The anatomy of a DQG certificate for [4]radialene (C₈H₈), (10e, 10o)

The model geometry is planar D4h, with these bond lengths in Å: C1–C2, C3–C4, C5–C6, C7–C8 1.33; C2–C3, C2–C7, C3–C5, C5–C7 1.48; C1–H1, C1–H2, C4–H3, C4–H4, C6–H5, C6–H6, C8–H7, C8–H8 1.08. Angle: H1–C1–C2 122°. H is the Coulomb Hamiltonian of 10 electrons in the 10 natural orbitals of a ¹Ag CASSCF/6-31G solution, with 23 inner orbitals (8 ag, 1 b₁g, 1 b₂g, 2 b₃g, 5 b₁u, 5 b₂u, 1 b₃u) kept full. This finite model is defined by its integrals in double precision, and its lower bounds say nothing about the continuum.

Orbitals (D2h labels; main atomic weights):
1 (b₃u): π(C–C); C2/C3/C5/C7 2p 78%, C1/C4/C6/C8 2p 22%
2 (ag): σ(C–C); C2/C3/C5/C7 2p 63%, C2/C3/C5/C7 2s 36%
3 (b₁u): σ(C–C); C3/C7 2p 48%, C2/C5 2s 26%
4 (b₂u): σ(C–C); C2/C5 2p 48%, C3/C7 2s 26%
5 (b₃g): σ(C–C); C2/C3/C5/C7 2p 96%
6 (b₁u): σ*(C–C); C3/C7 2p 46%, C2/C5 2s 33%
7 (b₂u): σ*(C–C); C2/C5 2p 46%, C3/C7 2s 33%
8 (b₃g): σ*(C–C); C2/C3/C5/C7 2p 97%
9 (ag): σ*(C–C); C2/C3/C5/C7 2s 66%, C2/C3/C5/C7 2p 33%
10 (b₃u): π*(C–C); C2/C3/C5/C7 2p 72%, C1/C4/C6/C8 2p 20%

The determinant Φ with occupations |2222200000⟩ lies at −307.3725 hartree. E is H's lowest singlet eigenvalue, in millihartree (mEh) from there, and −E will be called the correlation energy. Which spin and symmetry blocks of the D, Q and G conditions carry the lower bound, and which squares hold its slack?

Energy bounds are rounded outwards (lower ones down, upper ones up). The gaps and percentages that follow come from the printed numbers, except the channels' shares in Φ and Ψ, which are rounded to add up to 100%.

⟨H⟩ is linear in the one- and two-electron density matrices (the moments), so its minimum under conditions that every state obeys is a lower bound, here certified in interval arithmetic. The minimizing moments are called the optimum. With annihilators a, occupations n = a†a and their total N, ⟨B†B⟩ ≥ 0 for any linear combination B of monomials aa (D), a†a† (Q) or a†a (G). For aaa (T1) or a†aa (T2), the three-electron terms cancel in ⟨B†B + BB†⟩ ≥ 0. T2′ is ⟨B†B + CC†⟩ ≥ 0, where C is of type a†aa and B adds single annihilators to it. The moments are spin-invariant, and obey the sum rules ⟨X(N − 10)⟩ = ⟨XS_z⟩ = 0 for X = 1 or a†a. So the 10 electrons form 15 singlet and 30 triplet pairs, as do the 10 holes. The singlet operators are P(p,q) = (a_p↑a_q↓ + a_q↑a_p↓)/√2, P(p,p) = a_p↑a_p↓ and C(p,q) = (a†_p↑a_q↑ + a†_p↓a_q↓)/√2, and the triplets are represented by R(p,q) = a_p↑a_q↑ and M(p,q) = a†_p↑a_q↓. Each condition thus splits into a singlet and a triplet channel, which are matrices with a row for each operator.

Full CI (2,604 ¹Ag functions) gives a state Ψ with the leading weights |2222200000⟩ 0.960, |2212110100⟩ 0.0041, |2221101100⟩ 0.0041, |2112210010⟩ 0.0024, |2121201010⟩ 0.0024, |2202220000⟩ 0.0019 and occupations 1.995, 1.988, 1.980, 1.980, 1.975, 0.020, 0.020, 0.019, 0.017, 0.005. Ψ proves E ≤ −81.928 and is numerically exact, so a lower bound's gap to that is its own slack. DQG gives E ≥ −90.92 in 0.2 s, a gap of 8.992 mEh, or 11% of the correlation energy.

The multipliers found write H − L = Σ w B†B, with L the bound and w ≥ 0 in mEh, up to the sum rules and the spin average. So in Φ the squares add up to −L = 90.92 mEh. These are the largest, with the leading terms of each normalized B (all such details are uncertified).
block | terms of B that annihilate Φ | its other terms | w | ⟨B†B⟩ in Φ | product
G singlet Ag | 0.55 C(2,9) + 0.45 C(3,6) + 0.45 C(4,7) + … | −0.08 C(8,5) + 0.07 C(6,3) + 0.07 C(7,4) + 0.07 C(10,1) + 0.06 C(9,2) + … | 1223 | 0.025 | 30.6
G singlet B₁u | 0.40 C(3,9) − 0.36 C(5,7) + 0.32 C(2,6) + … | −0.05 C(7,5) + 0.05 C(9,3) + 0.04 C(8,4) + 0.03 C(6,2) | 1485 | 0.0067 | 9.95
G singlet B₂u | 0.40 C(4,9) − 0.36 C(5,6) + 0.32 C(2,7) + … | −0.05 C(6,5) + 0.05 C(9,4) + 0.04 C(8,3) + 0.03 C(7,2) | 1485 | 0.0067 | 9.95
G triplet Ag | 0.54 M(2,9) − 0.42 M(5,8) + 0.42 M(1,10) + … | −0.06 M(6,3) − 0.06 M(7,4) + 0.05 M(8,5) − 0.05 M(9,2) − 0.03 M(10,1) | 735 | 0.013 | 9.56
That is 66% of the sum.

In Ψ they add up to the gap, and the bound would be exact if every B annihilated Ψ. These are the largest there.
block | terms of B that annihilate Φ | its other terms | w | ⟨B†B⟩ in Ψ | product
G singlet Ag | 0.63 C(3,6) − 0.63 C(4,7) − 0.19 C(9,9) + … | −0.24 C(2,2) + 0.22 C(1,1) + 0.11 C(5,5) + 0.04 C(6,3) − 0.04 C(7,4) + … | 237 | 0.0029 | 0.687
G singlet B₃g | 0.51 C(6,7) − 0.51 C(7,6) + 0.49 C(3,4) + … | none above 0.01 | 160 | 0.0041 | 0.656
G singlet B₁u | 0.40 C(3,9) − 0.36 C(5,7) + 0.32 C(2,6) + … | −0.05 C(7,5) + 0.05 C(9,3) + 0.04 C(8,4) + 0.03 C(6,2) | 1485 | 0.00024 | 0.356
G singlet B₂u | 0.40 C(4,9) − 0.36 C(5,6) + 0.32 C(2,7) + … | −0.05 C(6,5) + 0.05 C(9,4) + 0.04 C(8,3) + 0.03 C(7,2) | 1485 | 0.00024 | 0.356
That is 23% of the sum.

Each channel's share of those two sums, over all its squares before rounding, and the bound without it:
channel | rows | in Φ | in Ψ | E ≥ without it | factor on the gap
D singlet | 55 | 6% | 3% | −94.35 | ×1.38
D triplet | 45 | < 1% | 8% | −91.20 | ×1.03
Q singlet | 55 | 7% | 5% | −94.31 | ×1.38
Q triplet | 45 | < 1% | 2% | −91.12 | ×1.02
G singlet | 100 | 66% | 64% | −457 | ×41.7
G triplet | 100 | 21% | 18% | −109.1 | ×3.02

Without the G singlet, the optimum violates G, for example on orbitals 1 [π(C–C)], 2 [σ(C–C)], 9 [σ*(C–C)] and 10 [π*(C–C)]. Take B₁ = a†₉↑a₂↑, B₂ = a†₁↑a₁₀↑ and B₃ = a†₁↓a₁₀↓.
rounded mean of | Ψ | optimum
B₁†B₁ = n₂↑(1−n₉↑) = n₂↑ − n₂↑n₉↑ | 0.988 | 0.936
B₂†B₂ = (1−n₁↑)n₁₀↑ = n₁₀↑ − n₁↑n₁₀↑ | 0.002 | 0.058
B₃†B₃ = (1−n₁↓)n₁₀↓ = n₁₀↓ − n₁↓n₁₀↓ | 0.002 | 0.058
B₁†B₂ = a†₂↑a₉↑a†₁↑a₁₀↑ = −a†₁↑a†₂↑a₁₀↑a₉↑ | −0.007 | −0.242
B₁†B₃ = a†₂↑a₉↑a†₁↓a₁₀↓ = −a†₁↓a†₂↑a₁₀↓a₉↑ | −0.015 | −0.243
B₂†B₃ = a†₁₀↑a₁↑a†₁↓a₁₀↓ = −a†₁↓a†₁₀↑a₁₀↓a₁↑ | 0.002 | −0.003
For B = B₁ + 2B₂ + 2B₃, the last column gives ⟨B†B⟩ = 0.936 + 4×0.058 + 4×0.058 − 4×0.242 − 4×0.243 − 8×0.003 = −0.564, against 0.932 in Ψ.

Without the G triplet, the optimum violates G, for example on orbitals 2, 3 [σ(C–C)] and 6, 9 [σ*(C–C)]. Take B₁ = a†₉↑a₆↓, B₂ = a†₆↑a₉↓ and B₃ = a†₂↑a₃↓.
rounded mean of | Ψ | optimum
B₁†B₁ = n₆↓(1−n₉↑) = n₆↓ − n₆↓n₉↑ | 0.0083 | 0.0046
B₂†B₂ = (1−n₆↑)n₉↓ = n₉↓ − n₆↑n₉↓ | 0.0065 | 0.0023
B₃†B₃ = (1−n₂↑)n₃↓ = n₃↓ − n₂↑n₃↓ | 0.0043 | 0.0018
B₁†B₂ = a†₆↓a₉↑a†₆↑a₉↓ = −a†₆↑a†₆↓a₉↓a₉↑ | −0.0021 | −0.0037
B₁†B₃ = a†₆↓a₉↑a†₂↑a₃↓ = a†₂↑a†₆↓a₉↑a₃↓ | −0.0010 | −0.0020
B₂†B₃ = a†₉↓a₆↑a†₂↑a₃↓ = a†₂↑a†₉↓a₆↑a₃↓ | −0.0004 | −0.0017
For B = B₁ + B₂ + B₃, the last column gives ⟨B†B⟩ = 0.0046 + 0.0023 + 0.0018 − 2×0.0037 − 2×0.0020 − 2×0.0017 = −0.0061, against 0.0121 in Ψ.

Without the D singlet, the optimum violates D, for example on orbitals 5 [σ(C–C)] and 6, 7 [σ*(C–C)]. Take B₁ = a₅↓a₅↑, B₂ = a₇↓a₇↑ and B₃ = a₆↓a₆↑.
rounded mean of | Ψ | optimum
B₁†B₁ = n₅↑n₅↓ | 0.980 | 0.983
B₂†B₂ = n₇↑n₇↓ | 0.004 | 0.004
B₃†B₃ = n₆↑n₆↓ | 0.004 | 0.004
B₁†B₂ = a†₅↑a†₅↓a₇↓a₇↑ | −0.037 | −0.053
B₁†B₃ = a†₅↑a†₅↓a₆↓a₆↑ | −0.037 | −0.053
B₂†B₃ = a†₇↑a†₇↓a₆↓a₆↑ | 0.002 | −0.005
For B = B₁ + 6B₂ + 6B₃, the last column gives ⟨B†B⟩ = 0.983 + 36×0.004 + 36×0.004 − 12×0.053 − 12×0.053 − 72×0.005 = −0.361, against 0.524 in Ψ.

Without the Q singlet, the optimum violates Q, for example on orbitals 3, 5 [σ(C–C)] and 6 [σ*(C–C)]. Take B₁ = a†₆↑a†₆↓, B₂ = a†₃↑a†₃↓ and B₃ = a†₅↑a†₅↓.
rounded mean of | Ψ | optimum
B₁†B₁ = (1−n₆↑)(1−n₆↓) = 1 − n₆↑ − n₆↓ + n₆↑n₆↓ | 0.9834 | 0.9859
B₂†B₂ = (1−n₃↑)(1−n₃↓) = 1 − n₃↑ − n₃↓ + n₃↑n₃↓ | 0.0034 | 0.0072
B₃†B₃ = (1−n₅↑)(1−n₅↓) = 1 − n₅↑ − n₅↓ + n₅↑n₅↓ | 0.0046 | 0.0037
B₁†B₂ = a₆↓a₆↑a†₃↑a†₃↓ = a†₃↑a†₃↓a₆↓a₆↑ | −0.0444 | −0.0682
B₁†B₃ = a₆↓a₆↑a†₅↑a†₅↓ = a†₅↑a†₅↓a₆↓a₆↑ | −0.0373 | −0.0550
B₂†B₃ = a₃↓a₃↑a†₅↑a†₅↓ = a†₅↑a†₅↓a₃↓a₃↑ | 0.0029 | −0.0017
For B = B₁ + 6B₂ + 7B₃, the last column gives ⟨B†B⟩ = 0.9859 + 36×0.0072 + 49×0.0037 − 12×0.0682 − 14×0.0550 − 84×0.0017 = −0.3048, against 0.5198 in Ψ.

Dropping a single symmetry block of G gives these lower bounds, and factors on the gap.
symmetry | rows | singlet | triplet
Ag | 20 | −340 (×28.7) | −102.7 (×2.31)
B₁g | 8 | −91.86 (×1.10) | −90.92 (×1.00)
B₂g | 8 | −91.86 (×1.10) | −90.92 (×1.00)
B₃g | 16 | −110.6 (×3.19) | −91.59 (×1.07)
Au | 8 | −91.63 (×1.08) | −90.92 (×1.00)
B₁u | 16 | −171.1 (×9.92) | −96.51 (×1.62)
B₂u | 16 | −171.1 (×9.92) | −96.51 (×1.62)
B₃u | 8 | −92.63 (×1.19) | −90.93 (×1.00)

Adding three-index channels to DQG, one at a time:
added | rows | E ≥ | gap closed | seconds
T1 doublet | 330 | −84.79 | 68% | 0.3
T1 quartet | 120 | −90.41 | 5.7% | 0.2
T2′ doublet | 1010 | −82.129 | 98% | 2.0
T2′ quartet | 450 | −85.01 | 66% | 0.5
all four | 1910 | −82.129 | 98% | 3.0